Order of two Bloch levels at Γ in a tetragonal lattice with space group P4̄

A particle in the infinite continuum has H = −∇² + V, with

V = 0.2 C₁ − 0.5 C₂ − 0.3 C₃ + C₄
C₁ = cos x + cos y
C₂ = cos x cos z + cos y cos z
C₃ = cos x sin 2z − cos y sin 2z
C₄ = sin x sin y sin z

The coordinates are the phases bᵢ·r of the cell's reciprocal basis, so ∇² = ∂x² + ∂y² + 0.25∂z², with energies in units of ħ²b₁²/2m. Reciprocal vectors G = (h, j, l) have integer entries, and |G|² = h² + j² + 0.25l².

At Bloch vector k = (0, 0, 0), sector A is even under (x, y, z) → (−y, x, −z). Sector B is odd under (−y, x, −z). Bound their lowest levels, E_A and E_B, and Δ = E_B − E_A.

Bounds are rounded outwards (lower ones down, upper ones up), and each term in a sum's upper bound is rounded up. Percentages, and bounds on Δ for this V, come from the printed numbers.

Term by term V ≥ −(0.2×2 + 0.5×2 + 0.3×2 + 1×1) = −3, and subdividing the cell proves V ≥ v = −1.41.

Sector A has symmetrized waves of kinetic energy 0, 0.25, 1, …, of which five are needed.

function | kinetic energy t | mean square
f₁ = 1 | 0 | 1
f₂ = cos x + cos y | 1 | 1
f₃ = cos x cos z + cos y cos z | 1.25 | 1/2
f₄ = cos x sin 2z − cos y sin 2z | 2 | 1/2
f₅ = sin x sin y sin z | 2.25 | 1/8

C₁f₁ = f₂
C₂f₁ = f₃
C₃f₁ = f₄
C₄f₁ = f₅
Vf₁ = 0.2 f₂ − 0.5 f₃ − 0.3 f₄ + f₅

So f₁ has energy θ = 0, and squared couplings (after normalization) w₂ = 0.2² = 0.04, w₃ = 0.5²/2 = 0.125, w₄ = 0.3²/2 = 0.045 and w₅ = 1²/8 = 0.125. Orthogonal to f₁, H ≥ t + v ≥ 0.25 − 1.41 = −1.16. By the Schur complement, any E below −1.16 with Σ w/(t + v − E) ≤ θ − E is a lower bound. At E = −1.17 the sum is 0.04/0.76 + 0.125/1.01 + 0.045/1.76 + 0.125/2.01 ≤ 0.053 + 0.124 + 0.026 + 0.063 = 0.266, and θ − E = 1.17, so E_A ≥ −1.17. Temple's inequality gives nothing from f₁, since −1.16, the bound on the sector's second level, doesn't exceed θ. V averages 0 in f₃, so f₁ + u f₃ has energy (−0.5 u + 0.625 u²)/(1 + 0.5 u²), and u = 0.37 gives E_A ≤ −0.09.

Sector B starts at t = 0.25, 1, 1, …, of which seven are needed.

function | t | mean square
g₁ = sin z | 0.25 | 1/2
g₂ = cos x cos z − cos y cos z | 1.25 | 1/2
g₃ = cos x sin z + cos y sin z | 1.25 | 1/2
g₄ = sin x sin y | 2 | 1/4
g₅ = cos x sin 2z + cos y sin 2z | 2 | 1/2
g₆ = sin x sin y cos 2z | 3 | 1/8
g₇ = cos x cos 3z − cos y cos 3z | 3.25 | 1/2

C₁g₁ = g₃
C₂g₁ = (1/2) g₅
C₃g₁ = (1/2) g₂ − (1/2) g₇
C₄g₁ = (1/2) g₄ − (1/2) g₆
Vg₁ = −0.15 g₂ + 0.2 g₃ + 0.5 g₄ − 0.25 g₅ − 0.5 g₆ + 0.15 g₇

Here θ = 0.25, and w₂ = 0.15² = 0.0225, w₃ = 0.2² = 0.04, w₄ = 0.5²/2 = 0.125, w₅ = 0.25² = 0.0625, w₆ = 0.5²/4 = 0.0625 and w₇ = 0.15² = 0.0225. E must stay below 1 − 1.41 = −0.41. At E = −0.42 the sum is 0.0625/0.26 + 0.1875/1.01 + 0.0625/2.01 + 0.0225/2.26 ≤ 0.241 + 0.186 + 0.032 + 0.010 = 0.469, and θ − E = 0.67, so E_B ≥ −0.42. Temple fails, as −0.41 ≤ θ. V averages 0 in g₄, so g₁ + u g₄ has energy (0.25 + 0.5 u + u²)/(1 + 0.5 u²), and u = −0.27 gives E_B ≤ 0.19.

So far −0.33 ≤ Δ ≤ 1.36, which leaves the order open. Now let P project on a sector's n functions of least kinetic energy, listed above or not. Ritz's upper bound ignores the rest. Schur's lower bound keeps the couplings to them, but lowers V to −1.41 among them. Aronszajn's lowers W = V + 1.41 ≥ 0 to WP(PWP)⁻¹PW, and also bounds the second level, which Temple's inequality needs.

sector | n | Ritz (upper) | Schur | Aronszajn | Temple | (upper − best lower)/splitting | time
A | 1 | 0.00 | −1.17 | −1.17 | no bound | 376% | 5 ms
A | 4 | −0.06 | −0.59 | −0.48 | no bound | 135% | 4 ms
A | 9 | −0.199 | −0.311 | −0.295 | −0.894 | 31% | 5 ms
A | 22 | −0.2487 | −0.2544 | −0.2541 | −0.3282 | 1.7% | 6 ms
A | 50 | −0.252951 | −0.253044 | −0.253042 | −0.255429 | 0.029% | 12 ms
A | 121 | −0.25302963 | −0.25303006 | −0.25303006 | −0.25305004 | 0.00014% | 36 ms
B | 1 | 0.25 | −0.42 | −0.42 | no bound | 216% | 4 ms
B | 3 | 0.25 | −0.38 | −0.28 | no bound | 170% | 4 ms
B | 8 | 0.092 | 0.027 | 0.033 | −0.151 | 19% | 5 ms
B | 21 | 0.0617 | 0.0565 | 0.0567 | 0.0245 | 1.6% | 6 ms
B | 49 | 0.05812 | 0.05777 | 0.05778 | 0.05405 | 0.11% | 11 ms
B | 108 | 0.0578315 | 0.0578292 | 0.0578292 | 0.0577817 | 0.00074% | 29 ms

Hence 0.31085883 ≤ Δ ≤ 0.31086156, and A is lower. Among all the levels at this k (uncertified), E_A is band 1 and E_B is band 3.

First-order perturbation theory gives Δ = 0.25. Second order gives 0 − 0.04/1 − 0.125/1.25 − 0.045/2 − 0.125/2.25 ≈ −0.2181 for A, which is provably too high, by about 11% of |Δ|. For B it gives 0.25 − 0.0625/1 − 0.1875/1.75 − 0.0625/2.75 − 0.0225/3 ≈ 0.0501, which is provably too low, by about 2.5% of |Δ|.

By Hellmann–Feynman, ⟨C⟩ is a level's slope in that term's amplitude. Every term has mean 0 in f₁ and g₁. The means in the converged states are uncertified, and the last column is proved.

term | mean in state A | in state B | Δ without the term
C₁ | −0.73 | −0.41 | [0.266, 0.267]
C₂ | 0.57 | 0.17 | [0.211, 0.212]
C₃ | 0.10 | 0.16 | [0.319, 0.320]
C₄ | −0.07 | −0.16 | [0.356, 0.357]